Moment hierarchy for the spin-1/2 XY model on a modulated star lattice, J = (0.6, 1, −0.5)

Spins 1/2 with Pauli matrices X, Y, Z sit on an infinite star lattice with a periodic pattern of couplings. Its 2D cell has six sites (A1 to A3, B1 to B3), and B2(0,1) is B2 shifted by (0,1) cells. Each cell's nine bonds form three symmetry classes:
class 1, J₁ = 0.6: A1–A2, A1–A3, A2–A3 (making triangles)
class 2, J₂ = 1: B1–B2, B1–B3, B2–B3 (making triangles)
class 3, J₃ = −0.5: A1–B1, A2–B2(0,1), A3–B3(1,0) (making dimers)
H = Σ J (XᵢXⱼ + YᵢYⱼ) counts each bond once. Bound the ground-state energy per site, e.

Bounds and proved ranges are rounded outwards (lower ends down, upper ends up). Gaps and percentages come from the printed numbers.

Let t₁, t₂, t₃ be the means of ⟨XX + YY⟩ over each class. Then e = 0.3 t₁ + 0.5 t₂ − 0.25 t₃. Averaged over spin rotations about z, a bond has ⟨XX⟩ = ⟨YY⟩ = t/2. Squares give a first bound. Products are symmetrized, so that anticommuting strings cancel, and a string outside H is bounded by ±1.
Call A1 site 0 and A2, A3, B1 sites 1 to 3, with T₁ = X₀X₁+X₀X₂+Y₀Y₁+Y₀Y₂ and T₂ = X₀X₃+Y₀Y₃. For V = 3.7 + T₁ − 0.7 T₂,
  0 ≤ V² = 13.69 + 7.4 T₁ − 5.18 T₂ + T₁² − 1.4 T₁T₂ + 0.49 T₂².
On average T₁ = 2t₁, T₂ = t₃, T₁² ≤ 8 + 2t₁, T₁T₂ ≥ −4 and T₂² ≤ 4, so 16.8 t₁ − 5.18 t₃ ≥ −29.25.
Call B1 site 0 and B2, B3, A1 sites 1 to 3, with T₁ = X₀X₁+X₀X₂+Y₀Y₁+Y₀Y₂ and T₂ = X₀X₃+Y₀Y₃. For V = 3.7 + T₁ − 0.7 T₂,
  0 ≤ V² = 13.69 + 7.4 T₁ − 5.18 T₂ + T₁² − 1.4 T₁T₂ + 0.49 T₂².
On average T₁ = 2t₂, T₂ = t₃, T₁² ≤ 8 + 2t₂, T₁T₂ ≥ −4 and T₂² ≤ 4, so 16.8 t₂ − 5.18 t₃ ≥ −29.25.
Multiplying by 1/56 and 0.02976 and adding gives e ≥ −1.39281 + R, with the remainder R = 0.00004 t₂ − 0.00335 t₃ (rounded away from zero). Since t₂ ≥ −2 and t₃ ≤ 2, R ≥ −0.00678. So e ≥ −1.3996.

Any state bounds e from above. These repeat a unit along the given cell vectors, perhaps with commuting or disjoint gates on top, so that interval arithmetic can evaluate them on the infinite lattice.
optimized unit | repeated by | e ≤
six unentangled spins | (1,0) (0,1) | −0.65 + 10⁻⁶
six spins with 9 commuting gates exp(−iθSᶻSᶻ), one a bond, in local axes | (1,0) (0,1) | −0.7371
one 12-site cluster | (1,0) (1,−2) | −0.7608
one 15-site and one 9-site cluster joined by five 4-site and one 3-site gate | (2,−4) (1,0) | −0.7853

The matrix ⟨P†Q⟩ over any list of operators is positive semidefinite in every state. A ground state averaged over symmetries keeps its energy, so entries can be equated under translations and 6 point operations, and many vanish or coincide by spin symmetries and time reversal. Optimizing over the remaining entries, or moments, is a semidefinite program, whose dual certificate is verified in interval arithmetic. Lists are centred on A1 and B1, with 1 included, and reach is the sum of an operator's sites' distances from the centre, in bonds. For example, with A1, A2, B1, A3 as sites 0 to 3, the matrix's real part includes
P \ Q | X₀ | X₁ | X₂ | iZ₀Y₂ | iZ₀Y₃
X₀ | 1 | (1/2)t₁ | (1/2)t₃ | (1/2)t₃ | (1/2)t₁
X₁ | (1/2)t₁ | 1 | ⟨X₁X₂⟩ | 0 | 0
X₂ | (1/2)t₃ | ⟨X₁X₂⟩ | 1 | −⟨Z₀Z₂⟩ | 0
iZ₀Y₂ | (1/2)t₃ | 0 | −⟨Z₀Z₂⟩ | 1 | ⟨X₁X₂⟩
iZ₀Y₃ | (1/2)t₁ | 0 | 0 | ⟨X₁X₂⟩ | 1

rung | operators added (how many at each centre) | moments | e ≥ | relative gap to −0.7853 | uncertified t₁, t₂, t₃ | seconds
1 | X, Y, Z to reach 1 (12+12); H's own bond strings to reach 1 (6+6) | 10 | −0.9850 | 25% | −0.84, −0.84, 1.24 | <0.1
2 | X, Y, Z to reach 5 (102+102); H's own bond strings to reach 6 (34+34) | 224 | −0.9416 | 20% | −0.67, −0.67, 1.63 | 0.1
3 | other Pauli strings on bonds to reach 4 (63+63) | 369 | −0.8753 | 11% | −0.59, −0.61, 1.56 | 0.3
4 | products of spins two steps apart to reach 3 (72+72) | 693 | −0.8630 | 9.9% | −0.58, −0.59, 1.58 | 0.7
5 | three-spin products to reach 2 (81+81) | 1287 | −0.8496 | 8.2% | −0.59, −0.60, 1.49 | 2
6 | X, Y, Z to reach 6 (144+144); H's own bond strings to reach 11 (118+118); other Pauli strings on bonds to reach 8 (189+189); three-spin products to reach 5 (270+270) | 4470 | −0.8347 | 6.3% | −0.57, −0.60, 1.45 | 29
Three-spin products live on connected triples.

Starting from rung 5's −0.8496, each group of operators is either dropped or extended by one shell, and the extensions' gains were used to choose rung 6:
operators | e ≥ if dropped | next reach (how many) | moments | e ≥ if extended
X, Y, Z | −0.8546 | 6 (144+144) | 1709 | −0.8488
H's own bond strings | −0.8513 | 7 (50+50) | 1439 | −0.8468
other Pauli strings on bonds | −0.8565 | 5 (105+105) | 1571 | −0.8436
products of spins two steps apart | −0.8548 | 4 (126+126) | 1687 | −0.8490
three-spin products | −0.8630 | 3 (189+189) | 1529 | −0.8413
Dropping three-spin products costs most, 0.0134 or 21% of that rung's gap. Of the extensions that were run, that of three-spin products gains most, 0.0083 or 13% of that rung's gap.

Rung 6 raises the −1.3996 worked out above to −0.8347, with a separate certificate that isn't printed. So −0.8347 ≤ e ≤ −0.7853, which is 0.1353 to 0.1847 below the unentangled state's −0.65. Diagonalizing 12 sites with periods (1,0) (1,−2) gives an uncertified −0.8451, which the lower bound rules out for the infinite lattice. Minimizing and maximizing a mean under rung 5 and e ≤ −0.7853 bounds it too.
symmetry-averaged mean | rung 6, uncertified | best trial state | proved range
t₁ | −0.574 | −0.532 | −0.667 to −0.278
t₂ | −0.599 | −0.586 | −0.667 to −0.397
t₃ | 1.452 | 1.332 | 1.008 to 1.803
XX on A1–B2 (2 steps) | −0.198 | not run | −0.295 to −0.013
XX on A1–B2(0,1) (2 steps) | −0.193 | not run | −0.301 to 0.008
XX on A1–A2(0,−1) (3 steps) | −0.206 | not run | −0.379 to 0.302
XX on A1–B2(1,0) (3 steps) | 0.079 | not run | not run
XX on A1–A2(−1,0) (4 steps) | 0.079 | not run | not run

At other values of J₃, rung 5 and a state with commuting gates, its repeating unit and angles chosen afresh for each row, give these bounds, beside the rung's uncertified means:
J₃ | e ≥ | e ≤ | relative gap | t₁ | t₂ | t₃ | XX on A1–B2
−1.1 | −1.3348 | −1.1682 | 14% | −0.48 | −0.50 | 1.71 | −0.21
−0.9 | −1.1664 | −0.9993 | 17% | −0.51 | −0.53 | 1.66 | −0.21
−0.7 | −1.0041 | −0.8599 | 17% | −0.55 | −0.57 | 1.59 | −0.21
−0.3 | −0.7074 | −0.6347 | 11% | −0.63 | −0.64 | 1.34 | −0.17
−0.1 | −0.5851 | −0.5666 | 3.3% | −0.66 | −0.66 | 1.10 | −0.12
0.3 | −0.7074 | −0.6347 | 11% | −0.63 | −0.64 | −1.34 | 0.17